Ground state of a quantum graph with one independent loop and nine Dirichlet ends

The wires are AB, AD, BC, BE, CF, DI, EG, FH, GI, AO, CO, DO, EO, FO, GO, HO, HO, IO of length 1. On each, the Hamiltonian is −d²/dx². At an end marked O, ψ = 0. At the vertices A to I, ψ is continuous and its outgoing slopes add up to zero. Bound the lowest level λ₁.

Bounds are rounded outwards (lower ones down, upper ones up), and the tabulated energies are rounded up. Gaps come from the printed bounds.

The total length is 18, and every point has two routes to O that share no wire, so rearrangement onto an interval gives λ₁ ≥ π²/324 ≥ 0.0304.

The torsion function w solves −w″ = 1. Its vertex values, named after the vertices, obey Σ(own − neighbour's)/ℓ = Σℓ/2, summed over a vertex's wires, of lengths ℓ:

6A − 2B − 2D = 3
−2A + 6B − 2C − 2E = 3
−2B + 6C − 2F = 3
−2A + 6D − 2I = 3
−2B + 6E − 2G = 3
−2C + 6F − 2H = 3
−2E + 6G − 2I = 3
−2F + 6H = 3
−2D − 2G + 6I = 3

So (A, B, C, D, E, F, G, H, I) = (209, 264, 200, 189, 209, 162, 189, 112, 184)/116.

wire | ℓ | w, with x from the first end | maximum | ∫w | ∫w²
AB | 1 | 209/116 + 113x/116 − x²/2 | 2.276 at x = 113/116 | 2.1221 | 4.52354
AD | 1 | 209/116 + 19x/58 − x²/2 | 1.855 at x = 19/58 | 1.7989 | 3.23973
BC | 1 | 66/29 − 3x/58 − x²/2 | 66/29 at B | 25/12 | 4.36703
BE | 1 | 66/29 + 3x/116 − x²/2 | 2.276 at x = 3/116 | 2.1221 | 4.52354
CF | 1 | 50/29 + 5x/29 − x²/2 | 1.739 at x = 5/29 | 1.6437 | 2.71201
DI | 1 | 189/116 + 53x/116 − x²/2 | 1.734 at x = 53/116 | 1.6911 | 2.86134
EG | 1 | 209/116 + 19x/58 − x²/2 | 1.855 at x = 19/58 | 1.7989 | 3.23973
FH | 1 | 81/58 + 2x/29 − x²/2 | 1.399 at x = 2/29 | 1.2644 | 1.61550
GI | 1 | 189/116 + 53x/116 − x²/2 | 1.734 at x = 53/116 | 1.6911 | 2.86134
AO | 1 | 209/116 − 151x/116 − x²/2 | 1.802 at A | 0.9842 | 1.24055
CO | 1 | 50/29 − 71x/58 − x²/2 | 50/29 at C | 0.9454 | 1.14290
DO | 1 | 189/116 − 131x/116 − x²/2 | 1.629 at D | 0.8980 | 1.02899
EO | 1 | 209/116 − 151x/116 − x²/2 | 1.802 at E | 0.9842 | 1.24055
FO | 1 | 81/58 − 26x/29 − x²/2 | 1.397 at F | 0.7816 | 0.77483
GO | 1 | 189/116 − 131x/116 − x²/2 | 1.629 at G | 0.8980 | 1.02899
HO | 1 | 28/29 − 27x/58 − x²/2 | 28/29 at H | 0.5661 | 0.39953
HO | 1 | 28/29 − 27x/58 − x²/2 | 28/29 at H | 0.5661 | 0.39953
IO | 1 | 46/29 − 63x/58 − x²/2 | 46/29 at I | 0.8764 | 0.97920

For a positive function, the least value of −w″/w is a lower bound (Barta), so λ₁ ≥ 1/max w ≥ 0.4393. As a trial state, w gives λ₁ ≤ ∫w/∫w² ≈ 23.716/38.179, at most 0.6212.

Grounding one more vertex (ψ = 0 there) gives a lowest level of at most λ₂. The new torsion function peaks at 1.581 for A, 1.420 for B, 13/8 for C, 1.961 for D, 1.581 for E, 2.045 for F, 1.961 for G, 2.213 for H and 2.067 for I. With B grounded it has A = 11/12, C = 6/7, D = 5/4, E = 11/12, F = 15/14, G = 5/4, H = 6/7, I = 4/3 and peaks on DI and on GI, so Barta gives λ₂ ≥ 0.704.

With more digits, the energy of w is 23.7155/38.1788 ≈ 0.62117, and its variance is 18/38.1788 − 0.62117² ≈ 0.08561. Temple's bound is 0.62117 − 0.08561/(0.704 − 0.62117), which leaves nothing. Each further step solves −v″ = w and replaces w by v. The table gives its energy and variance, and Temple's bound both with λ₂ ≥ 0.704 and with λ₂ ≥ 1.06, which an exact count of levels proves.

step | upper | variance | lower, with 0.704 | with 1.06 | smaller gap/upper | time so far
1 | 0.6212 | 0.08561 | no bound | 0.4260 | 31% | <1 ms
2 | 0.59974 | 0.00303 | 0.5706 | 0.5931 | 1.1% | 2 ms
3 | 0.597011 | 0.00047 | 0.5926 | 0.5959 | 0.19% | 4 ms
4 | 0.59654 | 8.5×10⁻⁵ | 0.59574 | 0.59635 | 0.032% | 6 ms